BC₃²²⁺ as an even chain, lowest π state: a lower bound from the local energy, built term by term

An electron moves around these fixed nuclei, with positions (x, y, z) in bohr:
  1: charge 5 at (0, 0, −3.35)
  2: charge 6 at (0, 0, −1.35)
  3: charge 6 at (0, 0, 0.65)
  4: charge 6 at (0, 0, 2.65)
E is the lowest level that is odd in x. In atomic units, without the constant repulsion between the nuclei, H = −∇²/2 + V, where V is the sum over the nuclei of −(charge)/(distance from the nucleus). The lowest such state is χ = x times a positive function, as it has no nodes beyond those that its symmetry forces. Since ∇²χ = 0, ∇²(χf) = χΔf, where Δf = ∇²f + 2∇χ·∇f/χ.
A variational calculation with many Gaussians gives E ≈ −11.61 (computed). The task is to prove a lower bound without a basis set.

Terms that are alike share a coefficient, and are written as sums:
  Σ is over all the nuclei
  Σ_A is over nucleus 1
  Σ_B is over nucleus 2
  Σ_C is over nucleus 3
  Σ_D is over nucleus 4
  Σ_K is over the pair (1, 2), 2.0 apart
  Σ_L is over the pair (2, 3), 2.0 apart
  Σ_M is over the pair (3, 4), 2.0 apart
Inside a sum, a is the electron's distance from the first nucleus and b from the second. So |∇a| = 1 and Δa = 4/a, and c = ∇a·∇b is the cosine of the angle between the directions to the two nuclei. Also r² = x² + y² + z².

The local energy of φ = χ exp(−S) is
  W = Hφ/φ = V + ΔS/2 − |∇S|²/2.
For any state ψ of this symmetry, integration by parts gives ⟨ψ|H − W|ψ⟩ = ∫|∇ψ − ψ∇φ/φ|²/2 ≥ 0, so E ≥ inf W (Barta's inequality). Here S must be finite inside the region. It may have cusps, but no kink across a surface, which would add a delta function to W. W is concave in the coefficients of S, so optimizing them is a convex problem with one constraint for each configuration, and only a few constraints are active. Adding a multiple of f to S changes W at the rate Δf/2 − ∇S·∇f. It can raise the best bound by at most its coefficient times the sum of these rates, weighted by the active constraints' Lagrange multipliers. Limits are for ε → 0⁺. Where W diverges, the constraint is that its leading coefficient is not negative, and the rates are those of that coefficient. The rates use the printed coefficients. Multipliers and optimized values are only computed. The multipliers add up to 1, apart from those where W diverges, and negligible ones are left out. “Proved” means that W ≥ the bound was verified for all configurations by interval arithmetic on boxes, with 1/r as a coordinate far away, and with each pole bounded through its coefficient. Proved bounds are rounded down, and the gaps and their percentages come from the bounds and E as printed.

Start with S = α Σ_A(a) + β Σ_B(a) + γ Σ_C(a) + δ Σ_D(a), a product of orbitals on all the nuclei. W's poles at the nuclei must not be negative, so α ≥ 5/2, β ≥ 3, γ ≥ 3 and δ ≥ 3. But far away all the ∇a are parallel, so |∇S|² tends to at least 529/4, and the best bound is only −529/8. S needs each cusp only near its own nucleus.

Each new term comes from a scan of simple ones, with additive constants sized from the variational calculation. Every candidate in turn is added, with all the coefficients roughly optimized, and one is picked by how close its bound comes to the computed E, with a penalty for a long formula. The other candidates shown are sampled afterwards, favouring those that gain, but leaving out any that beat it or nearly tie. Pairs of the candidates shown are tried too, though some may be skipped. A pair is kept only if it looks clearly better than those tried that include the term picked and have no tiny coefficient. The search also tries dropping a term that it added earlier. These tries are reported only when they are adopted.

Round 1. About 310 candidates are tried for a term ηf, including these:
  f = Σ_A(ln(0.5 + a)), Δf = Σ_A(4/(a(0.5 + a)) − 1/(0.5 + a)²).
  f = ln(Σ(exp(−2.5a))), for which, with m for the sum, ∇m = Σ((−2.5 exp(−2.5a))∇a), Δm = Σ((6.25 − 10/a) exp(−2.5a)) and Δf = Δm/m − |∇m|²/m².
  f = Σ_A(ln(2 + a)), Δf = Σ_A(4/(a(2 + a)) − 1/(2 + a)²).
  f = Σ_M((a − b)⁴), Δf = Σ_M(16(a − b)³/a − 16(a − b)³/b + 24(1 − c)(a − b)²).
  f = Σ_A(√(2 + a²)), Δf = Σ_A(5/√(2 + a²) − a²/((2 + a²)√(2 + a²))).
  f = ln(Σ(1/(3 + a)⁴)), for which, with m for the sum, ∇m = Σ((−4/(3 + a)⁵)∇a), Δm = Σ(20/(3 + a)⁶ − 16/(a(3 + a)⁵)) and Δf = Δm/m − |∇m|²/m².
With all the coefficients optimized again:
  f | best η | bound
  Σ_A(ln(0.5 + a)) | 0.0030 | −66.09
  ln(Σ(exp(−2.5a))) | −1.1 | −11.96
  Σ_A(ln(2 + a)) | 0.013 | −66.09
  Σ_M((a − b)⁴) | −0.056 | −40.29
  Σ_A(√(2 + a²)) | −0.0052 | −66.09
  ln(Σ(1/(3 + a)⁴)) | −3.5 | −12.57
Keep ln(Σ(exp(−2.5a))), so that S = α Σ_A(a) + β Σ_B(a) + γ Σ_C(a) + δ Σ_D(a) + η ln(Σ(exp(−2.5a))).
With η = −1.11, δ = 0.5, γ = 0.263, β = 0.29 and α = 0.394, E ≥ −11.98 is proved, which leaves a gap of 0.37 to the computed E.
At the optimum, the active constraints are:
  (1) (0.62, 0, −0.27), 1.1 from nucleus 3: multiplier 0.61
  (2) (0.7, 0, 1.2), 0.89 from nucleus 3: multiplier 0.23
  (3) (0, 0, 3.3), 0.65 from nucleus 4: multiplier 0.09
  (4) (0, 0, −1.9), 0.55 from nucleus 2: multiplier 0.07
  (5) (ε, 0, 0.65), on nucleus 3: εW → 2γ − 4.93η − 6 (to three digits), multiplier 0.19

Round 2. About 300 candidates are tried for a term ζf, including these:
  f = ln(Σ_A(exp(−3a)) + Σ_B(exp(−3a)) + Σ_C(exp(−3a)) + 2 Σ_D(exp(−3a))).
  f = ln(Σ_A(exp(−1.5a)) + Σ_B(exp(−1.5a)) + 2 Σ_C(exp(−1.5a)) + Σ_D(exp(−1.5a))).
  f = ln(Σ_A(exp(−1.5a)) + Σ_B(exp(−1.5a)) + 0.03 Σ_C(exp(−1.5a)) + Σ_D(exp(−1.5a))).
  f = ln(Σ_A(exp(−6a)) + Σ_B(exp(−6a)) + Σ_C(exp(−6a)) + 10 Σ_D(exp(−6a))).
  f = ln(Σ_A(exp(−2.5a)) + Σ_B(exp(−2.5a)) + 10 Σ_C(exp(−2.5a)) + Σ_D(exp(−2.5a))).
  f = Σ_K(ab/(a + b)), Δf = Σ_K(4a/(b(a + b)) + 4b/(a(a + b)) + 2c/(a + b) − 2a(3 + c)/(a + b)² − 2b(3 + c)/(a + b)² + 4ab(1 + c)/(a + b)³).
With all the coefficients optimized again:
  f | rates at (1), (2), (3), (4), (5) | weighted sum | best ζ | bound
  ln(Σ_A(exp(−3a)) + Σ_B(exp(−3a)) + Σ_C(exp(−3a)) + 2 Σ_D(exp(−3a))) | 1.3, 2.6, 3.4, −1.8, −6.0 | 0.43 | 0.73 | −11.80
  ln(Σ_A(exp(−1.5a)) + Σ_B(exp(−1.5a)) + 2 Σ_C(exp(−1.5a)) + Σ_D(exp(−1.5a))) | −0.12, 1.0, 2.0, −1.1, −2.9 | −0.29 | −1.1 | −11.77
  ln(Σ_A(exp(−1.5a)) + Σ_B(exp(−1.5a)) + 0.03 Σ_C(exp(−1.5a)) + Σ_D(exp(−1.5a))) | −1.0, −0.61, 1.7, −1.4, −0.68 | −0.82 | −0.16 | −11.89
  ln(Σ_A(exp(−6a)) + Σ_B(exp(−6a)) + Σ_C(exp(−6a)) + 10 Σ_D(exp(−6a))) | 7.6, 7.3, 6.9, −4.1, −12 | 4.4 | 0.079 | −11.89
  ln(Σ_A(exp(−2.5a)) + Σ_B(exp(−2.5a)) + 10 Σ_C(exp(−2.5a)) + Σ_D(exp(−2.5a))) | −0.47, 1.9, 3.2, −1.2, −5.0 | −0.60 | −0.48 | −11.83
  Σ_K(ab/(a + b)) | 0.52, −0.77, −2.0, 0.21, 0 | −0.025 | no gain (meaning under about 1% of what is left to gain)
Keep ln(Σ_A(exp(−1.5a)) + Σ_B(exp(−1.5a)) + 2 Σ_C(exp(−1.5a)) + Σ_D(exp(−1.5a))), so that S = α Σ_A(a) + β Σ_B(a) + γ Σ_C(a) + δ Σ_D(a) + η ln(Σ(exp(−2.5a))) + ζ ln(Σ_A(exp(−1.5a)) + Σ_B(exp(−1.5a)) + 2 Σ_C(exp(−1.5a)) + Σ_D(exp(−1.5a))).
With ζ = −1.1, η = −0.57, δ = 0.44, γ = 0.03, β = 0.2 and α = 0.34, E ≥ −11.773 is proved, which leaves a gap of 0.16.
At the optimum, the active constraints are:
  (1) (0.74, 0, 0.85), 0.77 from nucleus 3: multiplier 0.49
  (2) (0.66, 0, −0.09), 0.99 from nucleus 3: multiplier 0.26
  (3) (0.59, 0, −1.36), 0.59 from nucleus 2: multiplier 0.25
  (4) (ε, 0, 0.65), on nucleus 3: εW → 2γ − 4.93η − 2.85ζ − 6 (to three digits), multiplier 0.2

Round 3. About 290 candidates are tried for a term κf, including these:
  f = Σ_K(b/(0.5 + a)), Δf = Σ_K(4/(b(0.5 + a)) − 4b/(a(0.5 + a)²) − 2c/(0.5 + a)² + 2b/(0.5 + a)³).
  f = Σ_L(a/(0.2 + b)), Δf = Σ_L(4/(a(0.2 + b)) − 4a/(b(0.2 + b)²) − 2c/(0.2 + b)² + 2a/(0.2 + b)³).
  f = ln(Σ_A(exp(−3a)) + Σ_B(exp(−3a)) + Σ_C(exp(−3a)) + 5 Σ_D(exp(−3a))).
  f = ln(Σ_A(exp(−2.5a)) + Σ_B(exp(−2.5a)) + Σ_C(exp(−2.5a)) + 0.1 Σ_D(exp(−2.5a))).
  f = Σ_K(b/(2 + a)), Δf = Σ_K(4/(b(2 + a)) − 4b/(a(2 + a)²) − 2c/(2 + a)² + 2b/(2 + a)³).
The rates are left out, because not all their weighted sums are reliable.
With all the coefficients optimized again:
  f | best κ | bound
  Σ_K(b/(0.5 + a)) | no gain
  Σ_L(a/(0.2 + b)) | −0.0041 | −11.749
  ln(Σ_A(exp(−3a)) + Σ_B(exp(−3a)) + Σ_C(exp(−3a)) + 5 Σ_D(exp(−3a))) | 0.12 | −11.746
  ln(Σ_A(exp(−2.5a)) + Σ_B(exp(−2.5a)) + Σ_C(exp(−2.5a)) + 0.1 Σ_D(exp(−2.5a))) | −0.72 | −11.734
  Σ_K(b/(2 + a)) | 1.3 | −11.763
Keep ln(Σ_A(exp(−2.5a)) + Σ_B(exp(−2.5a)) + Σ_C(exp(−2.5a)) + 0.1 Σ_D(exp(−2.5a))), so that S = α Σ_A(a) + β Σ_B(a) + γ Σ_C(a) + δ Σ_D(a) + η ln(Σ(exp(−2.5a))) + ζ ln(Σ_A(exp(−1.5a)) + Σ_B(exp(−1.5a)) + 2 Σ_C(exp(−1.5a)) + Σ_D(exp(−1.5a))) + κ ln(Σ_A(exp(−2.5a)) + Σ_B(exp(−2.5a)) + Σ_C(exp(−2.5a)) + 0.1 Σ_D(exp(−2.5a))).
With κ = −0.7, ζ = −1.04, η = 0.1, δ = 0.4, γ = 0.03, β = 0.21 and α = 0.336, E ≥ −11.739 is proved, which leaves a gap of 0.13.
At the optimum, the active constraints are:
  (1) (0.6, 0, −1.36), 0.60 from nucleus 2: multiplier 0.39
  (2) (0.8, 0, 1), 0.87 from nucleus 3: multiplier 0.31
  (3) (0.65, 0, −0.16), 1.0 from nucleus 3: multiplier 0.29
  (4) (0.8, 0, 1.8), 1.2 from nucleus 4: multiplier 0.01
  (5) (ε, 0, 0.65), on nucleus 3: εW → 2γ − 4.93η − 2.85ζ − 4.96κ − 6 (to three digits), multiplier 0.21

Round 4. The term ln(Σ(exp(−2.5a))) now adds little, as the others alone can reach −11.738.
Drop it, so that S = α Σ_A(a) + β Σ_B(a) + γ Σ_C(a) + δ Σ_D(a) + ζ ln(Σ_A(exp(−1.5a)) + Σ_B(exp(−1.5a)) + 2 Σ_C(exp(−1.5a)) + Σ_D(exp(−1.5a))) + κ ln(Σ_A(exp(−2.5a)) + Σ_B(exp(−2.5a)) + Σ_C(exp(−2.5a)) + 0.1 Σ_D(exp(−2.5a))).
With κ = −0.6, ζ = −1.04, δ = 0.4, γ = 0.03, β = 0.22 and α = 0.32, E ≥ −11.744 is proved, which leaves a gap of 0.13.
At the optimum, the active constraints are:
  (1) (0.79, 0, 0.95), 0.85 from nucleus 3: multiplier 0.37
  (2) (0.59, 0, −1.37), 0.59 from nucleus 2: multiplier 0.32
  (3) (0.66, 0, −0.15), 1.0 from nucleus 3: multiplier 0.31
  (4) (ε, 0, 0.65), on nucleus 3: εW → 2γ − 2.85ζ − 4.96κ − 6 (to three digits), multiplier 0.22

Round 5. About 300 candidates are tried for a term ηf, including these:
  f = ln(Σ(exp(−2.5a))).
  f = ln(Σ_A(exp(−6a)) + Σ_B(exp(−6a)) + Σ_C(exp(−6a)) + 30 Σ_D(exp(−6a))).
  f = Σ_M(ab/(0.2 + a + b)), Δf = Σ_M(4a/(b(0.2 + a + b)) + 4b/(a(0.2 + a + b)) + 2c/(0.2 + a + b) − 2a(3 + c)/(0.2 + a + b)² − 2b(3 + c)/(0.2 + a + b)² + 4ab(1 + c)/(0.2 + a + b)³).
  f = ln(10 Σ_A(exp(−2.5a)) + Σ_B(exp(−2.5a)) + Σ_C(exp(−2.5a)) + Σ_D(exp(−2.5a))).
  f = Σ_C(1/(2 + a²)), Δf = Σ_C(8a²/(2 + a²)³ − 10/(2 + a²)²).
  f = Σ_M(ln(2 + (a − b)²)), Δf = Σ_M(8(a − b)/(a(2 + (a − b)²)) − 8(a − b)/(b(2 + (a − b)²)) + 4(1 − c)/(2 + (a − b)²) + 8(a − b)²(c − 1)/(2 + (a − b)²)²).
The rates are left out, because not all their weighted sums are reliable.
With all the coefficients optimized again:
  f | best η | bound
  ln(Σ(exp(−2.5a))) | 0.12 | −11.734
  ln(Σ_A(exp(−6a)) + Σ_B(exp(−6a)) + Σ_C(exp(−6a)) + 30 Σ_D(exp(−6a))) | 0.0096 | −11.732
  Σ_M(ab/(0.2 + a + b)) | 0.20 | −11.725
  ln(10 Σ_A(exp(−2.5a)) + Σ_B(exp(−2.5a)) + Σ_C(exp(−2.5a)) + Σ_D(exp(−2.5a))) | 0.20 | −11.701
  Σ_C(1/(2 + a²)) | 0.23 | −11.716
  Σ_M(ln(2 + (a − b)²)) | 0.074 | −11.733
Keep ln(10 Σ_A(exp(−2.5a)) + Σ_B(exp(−2.5a)) + Σ_C(exp(−2.5a)) + Σ_D(exp(−2.5a))), so that S = α Σ_A(a) + β Σ_B(a) + γ Σ_C(a) + δ Σ_D(a) + ζ ln(Σ_A(exp(−1.5a)) + Σ_B(exp(−1.5a)) + 2 Σ_C(exp(−1.5a)) + Σ_D(exp(−1.5a))) + κ ln(Σ_A(exp(−2.5a)) + Σ_B(exp(−2.5a)) + Σ_C(exp(−2.5a)) + 0.1 Σ_D(exp(−2.5a))) + η ln(10 Σ_A(exp(−2.5a)) + Σ_B(exp(−2.5a)) + Σ_C(exp(−2.5a)) + Σ_D(exp(−2.5a))).
With η = 0.2, κ = −0.68, ζ = −1.27, δ = 0.4, γ = −0.006, β = 0.18 and α = 0.336, E ≥ −11.703 is proved, which leaves a gap of 0.093.
At the optimum, the active constraints are:
  (1) (0.75, 0, 0.75), 0.76 from nucleus 3: multiplier 0.391
  (2) (0.6, 0, −1.3), 0.60 from nucleus 2: multiplier 0.32
  (3) (0.65, 0, −0.08), 0.98 from nucleus 3: multiplier 0.21
  (4) (0.7, 0, 1.9), 1.0 from nucleus 4: multiplier 0.07
  (5) (0.8, 0, −1.8), 0.92 from nucleus 2: multiplier 0.009
  (6) (ε, 0, 0.65), on nucleus 3: εW → 2γ − 2.85ζ − 4.96κ − 4.93η − 6 (to three digits), multiplier 0.19

Round 6. About 300 candidates are tried for a term νf, including these:
  f = Σ_K(ln(0.2 + (a − b)²)), Δf = Σ_K(8(a − b)/(a(0.2 + (a − b)²)) − 8(a − b)/(b(0.2 + (a − b)²)) + 4(1 − c)/(0.2 + (a − b)²) + 8(a − b)²(c − 1)/(0.2 + (a − b)²)²).
  f = Σ_M((a − b)²/(a + b)²), Δf = Σ_M(8(a − b)/(a(a + b)²) − 8(a − b)/(b(a + b)²) + 4(1 − c)/(a + b)² − 8(a − b)²/(a(a + b)³) − 8(a − b)²/(b(a + b)³) + 12(1 + c)(a − b)²/(a + b)⁴).
  f = Σ_C(ln(0.5 + a²)), Δf = Σ_C(10/(0.5 + a²) − 4a²/(0.5 + a²)²).
  f = ln(Σ(exp(−4a))), for which, with m for the sum, ∇m = Σ((−4 exp(−4a))∇a), Δm = Σ((16 − 16/a) exp(−4a)) and Δf = Δm/m − |∇m|²/m².
  f = Σ_C(ln(2 + a²)), Δf = Σ_C(10/(2 + a²) − 4a²/(2 + a²)²).
  f = Σ_L(1/(0.2 + ab)), Δf = Σ_L(−4a/(b(0.2 + ab)²) − 4b/(a(0.2 + ab)²) − 2c/(0.2 + ab)² + 2a²/(0.2 + ab)³ + 2b²/(0.2 + ab)³ + 4abc/(0.2 + ab)³).
With all the coefficients optimized again:
  f | rates at (1), (2), (3), (4), (5), (6) | weighted sum | best ν | bound
  Σ_K(ln(0.2 + (a − b)²)) | 0.052, −0.52, −0.16, −0.083, 2.6, 0 | −0.16 | −0.031 | −11.699
  Σ_M((a − b)²/(a + b)²) | 0.73, 0.034, 0.16, 0.092, 0.079, −4.0 | −0.42 | −0.022 | −11.695
  Σ_C(ln(0.5 + a²)) | −0.89, −0.19, −0.48, −1.2, −1.2, 0 | −0.60 | −0.036 | −11.686
  ln(Σ(exp(−4a))) | 2.4, −0.90, 2.5, −2.1, 4.2, −8.0 | −0.45 | no gain
  Σ_C(ln(2 + a²)) | −0.13, −0.075, −0.010, −0.63, −0.92, 0 | −0.13 | −0.037 | −11.698
  Σ_L(1/(0.2 + ab)) | 1.4, 1.4, 0.20, 0.34, 1.1, −100 | −18 | −0.0053 | −11.691
Keep Σ_C(ln(0.5 + a²)), so that S = α Σ_A(a) + β Σ_B(a) + γ Σ_C(a) + δ Σ_D(a) + ζ ln(Σ_A(exp(−1.5a)) + Σ_B(exp(−1.5a)) + 2 Σ_C(exp(−1.5a)) + Σ_D(exp(−1.5a))) + κ ln(Σ_A(exp(−2.5a)) + Σ_B(exp(−2.5a)) + Σ_C(exp(−2.5a)) + 0.1 Σ_D(exp(−2.5a))) + η ln(10 Σ_A(exp(−2.5a)) + Σ_B(exp(−2.5a)) + Σ_C(exp(−2.5a)) + Σ_D(exp(−2.5a))) + ν Σ_C(ln(0.5 + a²)).
With ν = −0.037, η = 0.18, κ = −0.7, ζ = −1.18, δ = 0.5, γ = 0.025, β = 0.16 and α = 0.439, E ≥ −11.69 is proved, which leaves a gap of 0.080.

In all, S = 0.439 Σ_A(a) + 0.16 Σ_B(a) + 0.025 Σ_C(a) + 0.5 Σ_D(a) − 1.18 ln(Σ_A(exp(−1.5a)) + Σ_B(exp(−1.5a)) + 2 Σ_C(exp(−1.5a)) + Σ_D(exp(−1.5a))) − 0.7 ln(Σ_A(exp(−2.5a)) + Σ_B(exp(−2.5a)) + Σ_C(exp(−2.5a)) + 0.1 Σ_D(exp(−2.5a))) + 0.18 ln(10 Σ_A(exp(−2.5a)) + Σ_B(exp(−2.5a)) + Σ_C(exp(−2.5a)) + Σ_D(exp(−2.5a))) − 0.037 Σ_C(ln(0.5 + a²))
gives E ≥ −11.69. The gap is 0.69% of the binding energy, −E.